Weighted clusters for the transverse-field Ising antiferromagnet on the frustrated bilayer square lattice, J = (0.6, 1, 1), h = 3

Spins 1/2 with Pauli matrices X, Y, Z sit on the infinite frustrated bilayer square lattice. Its 2D cell has two sites (A1, A2), and A1(1,0) is A1 shifted by (1,0) cells. Each cell's nine bonds form three symmetry classes:
class 1, J₁ = 0.6: A1–A1(1,0), A1–A1(0,1), A2–A2(1,0), A2–A2(0,1) (in a layer, making separate nets)
class 2, J₂ = 1: A1–A2 (rungs, making dimers)
class 3, J₃ = 1: A1–A2(1,0), A1–A2(−1,0), A1–A2(0,1), A1–A2(0,−1) (diagonals between the layers, making separate nets)
H = Σ J ZᵢZⱼ − h Σ Xᵢ counts each bond once, with h = 3. Bound the ground-state energy per site, e.

Bounds are rounded outwards (lower ones down, upper ones up), and a tiny safety margin can shift even round values. Gaps and percentages come from the printed numbers.

Let z₁, z₂, z₃ be the means of ⟨ZZ⟩ over each class and x that of ⟨X⟩ over the sites. Then e = 1.2 z₁ + 0.5 z₂ + 2z₃ − 3x. A site's X term anticommutes with its half of its bonds, of norm 3.7. Their squares add, so e ≥ −√(3² + 3.7²) ≥ −4.7635.

Any state bounds e from above. These repeat a unit along the given cell vectors, perhaps with commuting or disjoint gates on top, so that interval arithmetic can evaluate them on the infinite lattice.
optimized unit | repeated by | e ≤
four unentangled spins | (1,1) (1,−1) | −3.5333
four spins with 18 commuting gates exp(−iθSᶻSᶻ), one a bond, in local axes | (1,1) (1,−1) | −3.5491
one 16-site cluster | (2,−2) (1,3) | −3.5440
one 16-site cluster joined by four 4-site gates | (2,2) (2,−2) | −3.5485

For Anderson's cluster bound, spread one cell's total couplings, 2.4 for z₁, 1 for z₂, 4 for z₃ and −6 for x, over the matching terms in a cluster, to make an operator W. Averaged over its symmetry copies, ⟨W⟩ = 2e in the ground state, so e ≥ λ/2 for its lowest eigenvalue λ. The weights can be tuned, and other terms added with weights that cancel over equivalent places, since neither changes that average. These are six of 50 clusters tried with tuned weights, each the best trade-off of bound and simplicity in its size range, except V, picked as a weaker contrast:
I, A1 with four of its nine neighbours: A1, A1(−1,0), A2, A2(−1,0), A1(1,0)
II, a triangle with four of its 13 neighbours: A1, A2, A2(1,0), A2(0,1), A2(0,−1), A1(0,1), A1(0,−1)
III, A1 with eight of its nine neighbours: A1, A1(1,0), A1(−1,0), A1(0,1), A1(0,−1), A2(1,0), A2(−1,0), A2(0,1), A2(0,−1)
IV, a class-2 bond with its eight neighbours: A1, A2, A1(1,0), A1(−1,0), A1(0,1), A1(0,−1), A2(1,0), A2(−1,0), A2(0,1), A2(0,−1)
V, a class-1 square with six of its 20 neighbours: A1, A1(1,0), A1(1,1), A1(0,1), A2(0,1), A2(1,0), A2, A2(1,1), A1(−1,0), A1(1,2)
VI, A1 with its nine neighbours and two further sites: A1, A1(−1,0), A2, A2(−1,0), A1(1,0), A2(1,0), A1(0,1), A1(0,−1), A2(0,1), A2(0,−1), A1(−1,1), A1(−1,−1)

The table has certified lower bounds on e, with the number of free weights in brackets. The gap is from a row's best bound to the best trial state's energy, relative to that energy's magnitude, 3.5491.
cluster | sites | bonds by class | equal weights | tuned weights | added pair terms | added three-site terms | gap | seconds
I | 5 | 3+2+3 | −3.7428 | −3.6883 (9) | −3.6747 (19) | −3.6724 (58) | 3.5% | 0.2
II | 7 | 5+3+5 | −3.7275 | −3.6155 (9) | −3.6115 (22) | −3.6109 (85) | 1.7% | 1
III | 9 | 4+4+4 | −4.0151 | −3.5772 (2) | −3.5766 (8) | −3.5761 (39) | 0.76% | 1
IV | 10 | 8+5+8 | −3.7785 | −3.5731 (2) | −3.5707 (4) | −3.5701 (11) | 0.59% | 1
V | 10 | 10+4+10 | −3.6218 | −3.5863 (16) | −3.5787 (57) | not run | 0.83% | 6
VI | 12 | 12+5+12 | −3.6931 | −3.5665 (25) | not run | not run | 0.49% | 8
On VI, tuned weights close 88% of the gap from −3.6931.

Number the sites of IV from 1 to 10. Each row's terms share its weight evenly.
for | terms | equal weight | mean in a ground state of that W | tuned weight
z₁ | 1–3, 1–4, 1–5, 1–6, 2–7, 2–8, 2–9, 2–10 | 2.4 | −0.634 | 2.4
z₂ | 1–2 | 0.2 | 0.845 | 0.2
z₂ | 3–7, 4–8, 5–9, 6–10 | 0.8 | 0.436 | 0.8
z₃ | 1–7, 1–8, 1–9, 1–10, 2–3, 2–4, 2–5, 2–6 | 4 | −0.650 | 4
x | 1, 2 | −1.2 | 0.366 | −3.6
x | 3, 4, 5, 6, 7, 8, 9, 10 | −4.8 | 0.732 | −2.4
Equal weights let x be 0.366 on site 1 but 0.732 on the equivalent site 3. Tuning gives these two terms the weights −1.8 and −0.30, and both means become 0.623 in a mixture of the tuned W's lowest states. With these rounded weights, interval Cholesky factorization proves W ≥ −7.1463, so e ≥ −3.5732. The table's −3.5731 comes from a separate certificate, with the weights tuned to seven decimals.

That optimum still tells apart operators that the lattice makes equivalent. Added terms equalize the set below, the best of up to four tried, using one of the two further free weights.
added terms | mean beforehand | weight
Y₁Y₂ | 0.009 | −0.4
Y₃Y₇, Y₄Y₈, Y₅Y₉, Y₆Y₁₀ | 0.033 | 0.4
The six earlier weights are now 2.4, −0.5, 1.5, 4, −4.4, −1.6. With this rounding, W ≥ −7.1419, so e ≥ −3.5710, a gain of 0.0022. The table's −3.5707 comes from a separate certificate, with all four free weights tuned to seven decimals.

The best lower bound is the table's entry for VI with tuned weights, whose certificate isn't printed. So −3.5665 ≤ e ≤ −3.5491, which is 0.0158 to 0.0332 below the unentangled state's −3.5333. Diagonalizing 16 sites with periods (2,2) (2,−2) gives an uncertified −3.5526.
uncertified mean | optimum of cluster VI | best trial state | difference × coefficient in e
z₁ | −0.6264 | −0.6672 | −0.0490
z₂ | 0.6025 | 0.6544 | 0.0260
z₃ | −0.6402 | −0.6733 | −0.0662
x | 0.6119 | 0.5764 | 0.1065
The last column adds up to 0.0173, which differs from cluster VI's gap of 0.0174 owing to rounding.

Retuning cluster IV, without added terms, at other values of h gives these bounds, beside its uncertified means:
h | e ≥ | z₁ | z₂ | z₃ | x
0 | −2.7001 | −1.00 | 1.00 | −1.00 | 0.00
1 | −2.7930 | −0.97 | 0.96 | −0.97 | 0.19
2 | −3.0761 | −0.85 | 0.85 | −0.86 | 0.38
4 | −4.3209 | −0.30 | 0.23 | −0.34 | 0.85
5 | −5.2191 | −0.15 | 0.07 | −0.20 | 0.93
7 | −7.1375 | −0.07 | −0.01 | −0.11 | 0.98
Used as a trial state at another h, the original ground state has energy e + (−x)(h − 3), which can't be below that row's bound. Since e ≤ −3.5491, h = 4 gives x ≤ (−4.3209 + 3.5491)/(−1) ≤ 0.772 and h = 2 gives x ≥ (−3.0761 + 3.5491)/1 ≥ 0.473.